Ising sawtooth chain, with J₁, J₂, J₃, J₄ and h

Each cell of an infinite sawtooth chain has spins a and b, each ±1. A prime marks a spin of the previous cell, and a double prime one of the cell before that. The energy is the sum over cells of w = J₁aa′ + J₂(ab + ab′) + J₃aa″ + J₄aa′b′ − h(a + b). Bound the least energy per cell, E₀, over all sequences, for (J₁, J₂, J₃, J₄, h) = (1, 1, 2, −3, 2), (3, −2, 5, 4, 2) and (7, 8, 3, 1, 3).

Write a cell (a, b) as U = ++, X = +−, Y = −+ or D = −−. A sequence is a walk v → v′ on 16 states, the last two cells, and w(x) is the cost of appending x. For any function u, u(v′) − u(v) telescopes, so E₀ ≥ min [w + u(v′) − u(v)] over all steps. Any cycle's mean cost is an upper bound, and the best u reaches the minimum mean cycle.

For (1, 1, 2, −3, 2), no step is cheaper than appending U to YD, so E₀ ≥ −1 − 2 − 3 − 4 = −10. Let fₖ(v) = min [w + fₖ₋₁(v′)], with f₀ = 0, be the least cost of k steps from v.

v | w(U) | w(X) | w(Y) | w(D) | f₁ | f₂ | f₃ | f₄
UU | −2 | 0 | −2 | 4 | −2 | −8 | −12 | −18
UX | 2 | 4 | −6 | 0 | −6 | −12 | −16 | −22
UY | 2 | 4 | −6 | 0 | −6 | −10 | −16 | −20
UD | −6 | −4 | 2 | 8 | −6 | −12 | −16 | −22
XU | −2 | 0 | −2 | 4 | −2 | −8 | −12 | −18
XX | 2 | 4 | −6 | 0 | −6 | −12 | −16 | −22
XY | 2 | 4 | −6 | 0 | −6 | −10 | −16 | −20
XD | −6 | −4 | 2 | 8 | −6 | −12 | −16 | −22
YU | −6 | −4 | 2 | 8 | −6 | −10 | −16 | −20
YX | −2 | 0 | −2 | 4 | −2 | −8 | −12 | −18
YY | −2 | 0 | −2 | 4 | −2 | −8 | −12 | −18
YD | −10 | −8 | 6 | 12 | −10 | −16 | −20 | −26
DU | −6 | −4 | 2 | 8 | −6 | −10 | −16 | −20
DX | −2 | 0 | −2 | 4 | −2 | −8 | −12 | −18
DY | −2 | 0 | −2 | 4 | −2 | −8 | −12 | −18
DD | −10 | −8 | 6 | 12 | −10 | −16 | −20 | −26

Cutting the walk into free pieces of k steps gives E₀ ≥ min fₖ/k = −10, −8, −20/3, −13/2. Karp's algorithm finds the cycle (UXYD), which gives E₀ ≤ −5, leaving gaps of 29%, 18%, 9.8%, 8.8%. Gaps are relative to the full range of the energy per cell, from the minimum to the maximum mean cycle, 17. Take u = min [fₖ + 5k] over k = 0 to 4. Then no excess Δ = w + u(v′) − u(v) + 5 is negative:

v | u | Δ(U) | Δ(X) | Δ(Y) | Δ(D)
UU | 0 | 3 | 3 | 2 | 7
UX | −2 | 9 | 9 | 0 | 5
UY | −1 | 7 | 10 | 0 | 0
UD | −2 | 0 | 3 | 9 | 9
XU | 0 | 3 | 3 | 2 | 7
XX | −2 | 9 | 9 | 0 | 5
XY | −1 | 7 | 10 | 0 | 0
XD | −2 | 0 | 3 | 9 | 9
YU | −1 | 0 | 0 | 7 | 12
YX | 0 | 3 | 3 | 2 | 7
YY | 0 | 2 | 5 | 3 | 3
YD | −6 | 0 | 3 | 17 | 17
DU | −1 | 0 | 0 | 7 | 12
DX | 0 | 3 | 3 | 2 | 7
DY | 0 | 2 | 5 | 3 | 3
DD | −6 | 0 | 3 | 17 | 17

Δ vanishes along YD → DU → UX → XY → YD, which repeats (UXYD), so E₀ = J₄ − J₃ = −5. No other cycle ties. A cheapest fault, …(UXYD) UUYD (UXYD)…, pays 2 on UU → UY. Now vary J₄ alone. As E₀ is concave, certificates at the crossings and limits (not shown) prove the whole table.

a ground state | E₀ | range
(UXYD) | J₄ − 2 | J₄ ≤ −2
(UUYY) | −4 | −2 ≤ J₄ ≤ 0
(UYYX) | (−8 − J₄)/2 | 0 ≤ J₄ ≤ 2
(UYX) | −3 − J₄ | J₄ ≥ 2

For (3, −2, 5, 4, 2), no step is cheaper than appending U to YY, so E₀ ≥ −3 − 4 − 5 − 4 − 4 = −20.

v | w(U) | w(X) | w(Y) | w(D) | f₁ | f₂ | f₃ | f₄
UU | 4 | 12 | −8 | −8 | −8 | −18 | −34 | −40
UX | 0 | 8 | −4 | −4 | −4 | −14 | −30 | −36
UY | −10 | −2 | 6 | 6 | −10 | −16 | −24 | −34
UD | 2 | 10 | −6 | −6 | −6 | −26 | −32 | −40
XU | 4 | 12 | −8 | −8 | −8 | −18 | −34 | −40
XX | 0 | 8 | −4 | −4 | −4 | −14 | −30 | −36
XY | −10 | −2 | 6 | 6 | −10 | −16 | −24 | −34
XD | 2 | 10 | −6 | −6 | −6 | −26 | −32 | −40
YU | −6 | 2 | 2 | 2 | −6 | −14 | −24 | −40
YX | −10 | −2 | 6 | 6 | −10 | −18 | −28 | −44
YY | −20 | −12 | 16 | 16 | −20 | −26 | −34 | −44
YD | −8 | 0 | 4 | 4 | −8 | −16 | −22 | −32
DU | −6 | 2 | 2 | 2 | −6 | −14 | −24 | −40
DX | −10 | −2 | 6 | 6 | −10 | −18 | −28 | −44
DY | −20 | −12 | 16 | 16 | −20 | −26 | −34 | −44
DD | −8 | 0 | 4 | 4 | −8 | −16 | −22 | −32

So E₀ ≥ min fₖ/k = −20, −13, −34/3, −11. Karp's algorithm finds the cycle (UUDY), which gives E₀ ≤ −10, leaving gaps of 38%, 12%, 5.1%, 3.8%. Gaps are relative to the full range, 26. Take u = min [fₖ + 10k] over k = 0 to 4. Then no excess Δ = w + u(v′) − u(v) + 10 is negative:

v | u | Δ(U) | Δ(X) | Δ(Y) | Δ(D)
UU | −4 | 14 | 26 | 6 | 0
UX | 0 | 6 | 18 | 6 | 0
UY | 0 | 0 | 4 | 6 | 16
UD | −6 | 18 | 22 | 0 | 10
XU | −4 | 14 | 26 | 6 | 0
XX | 0 | 6 | 18 | 6 | 0
XY | 0 | 0 | 4 | 6 | 16
XD | −6 | 18 | 22 | 0 | 10
YU | 0 | 0 | 12 | 12 | 6
YX | −4 | 0 | 12 | 20 | 14
YY | −10 | 0 | 4 | 26 | 36
YD | 0 | 2 | 6 | 4 | 14
DU | 0 | 0 | 12 | 12 | 6
DX | −4 | 0 | 12 | 20 | 14
DY | −10 | 0 | 4 | 26 | 36
DD | 0 | 2 | 6 | 4 | 14

Δ vanishes along DY → YU → UU → UD → DY, which repeats (UUDY), so E₀ = (2J₂ − 2J₃ − J₄ − h)/2 = −10. No other cycle ties. A cheapest fault, …(UUDY) XUDY (UUDY)…, pays 4 on DY → YX. Now vary J₂ alone.

a ground state | E₀ | range
(U) | 8 + 2J₂ | J₂ ≤ −16
(UUDY) | J₂ − 8 | −16 ≤ J₂ ≤ −1
(UDYX) | −9 | −1 ≤ J₂ ≤ 1
(UYYX) | −8 − J₂ | 1 ≤ J₂ ≤ 12
(X) | 4 − 2J₂ | J₂ ≥ 12

For (7, 8, 3, 1, 3), no step is cheaper than appending Y to UU, so E₀ ≥ −7 − 16 − 3 − 1 = −27.

v | w(U) | w(X) | w(Y) | w(D) | f₁ | f₂ | f₃ | f₄
UU | 21 | 11 | −27 | −5 | −27 | −38 | −49 | −62
UX | 3 | −7 | −9 | 13 | −9 | −24 | −35 | −46
UY | 5 | −5 | −11 | 11 | −11 | −22 | −35 | −52
UD | −9 | −19 | 3 | 25 | −19 | −32 | −49 | −60
XU | 21 | 11 | −27 | −5 | −27 | −38 | −49 | −62
XX | 3 | −7 | −9 | 13 | −9 | −24 | −35 | −46
XY | 5 | −5 | −11 | 11 | −11 | −22 | −35 | −52
XD | −9 | −19 | 3 | 25 | −19 | −32 | −49 | −60
YU | 15 | 5 | −21 | 1 | −21 | −32 | −43 | −56
YX | −3 | −13 | −3 | 19 | −13 | −30 | −41 | −52
YY | −1 | −11 | −5 | 17 | −11 | −24 | −41 | −52
YD | −15 | −25 | 9 | 31 | −25 | −38 | −55 | −66
DU | 15 | 5 | −21 | 1 | −21 | −32 | −43 | −56
DX | −3 | −13 | −3 | 19 | −13 | −30 | −41 | −52
DY | −1 | −11 | −5 | 17 | −11 | −24 | −41 | −52
DD | −15 | −25 | 9 | 31 | −25 | −38 | −55 | −66

So E₀ ≥ min fₖ/k = −27, −19, −55/3, −33/2. Karp's algorithm finds the cycle (UYYX), which gives E₀ ≤ −13, leaving gaps of 32%, 14%, 12%, 8.0%. Gaps are relative to the full range, 44. Take u = min [fₖ + 13k] over k = 0 to 4. Then no excess Δ = w + u(v′) − u(v) + 13 is negative:

v | u | Δ(U) | Δ(X) | Δ(Y) | Δ(D)
UU | −14 | 34 | 38 | 0 | 12
UX | 0 | 2 | 6 | 4 | 16
UY | 0 | 10 | 4 | 0 | 8
UD | −10 | 6 | 0 | 24 | 32
XU | −14 | 34 | 38 | 0 | 12
XX | 0 | 2 | 6 | 4 | 16
XY | 0 | 10 | 4 | 0 | 8
XD | −10 | 6 | 0 | 24 | 32
YU | −8 | 22 | 26 | 0 | 12
YX | −4 | 0 | 4 | 14 | 26
YY | −2 | 6 | 0 | 8 | 16
YD | −16 | 6 | 0 | 36 | 44
DU | −8 | 22 | 26 | 0 | 12
DX | −4 | 0 | 4 | 14 | 26
DY | −2 | 6 | 0 | 8 | 16
DD | −16 | 6 | 0 | 36 | 44

Δ vanishes along YX → XU → UY → YY → YX, which repeats (UYYX), so E₀ = (−2J₂ − 2J₃ − J₄ − h)/2 = −13. No other cycle ties. A cheapest fault, …(UYYX) UYX (UYYX)…, pays 4 on UY → YX. Now vary h ≥ 0 alone.

a ground state | E₀ | range
(UYYX) | (−23 − h)/2 | 0 ≤ h ≤ 11
(UYX) | (−29 − 2h)/3 | 11 ≤ h ≤ 14
(UY) | −5 − h | 14 ≤ h ≤ 20
(UUY) | (5 − 4h)/3 | 20 ≤ h ≤ 38
(U) | 27 − 2h | h ≥ 38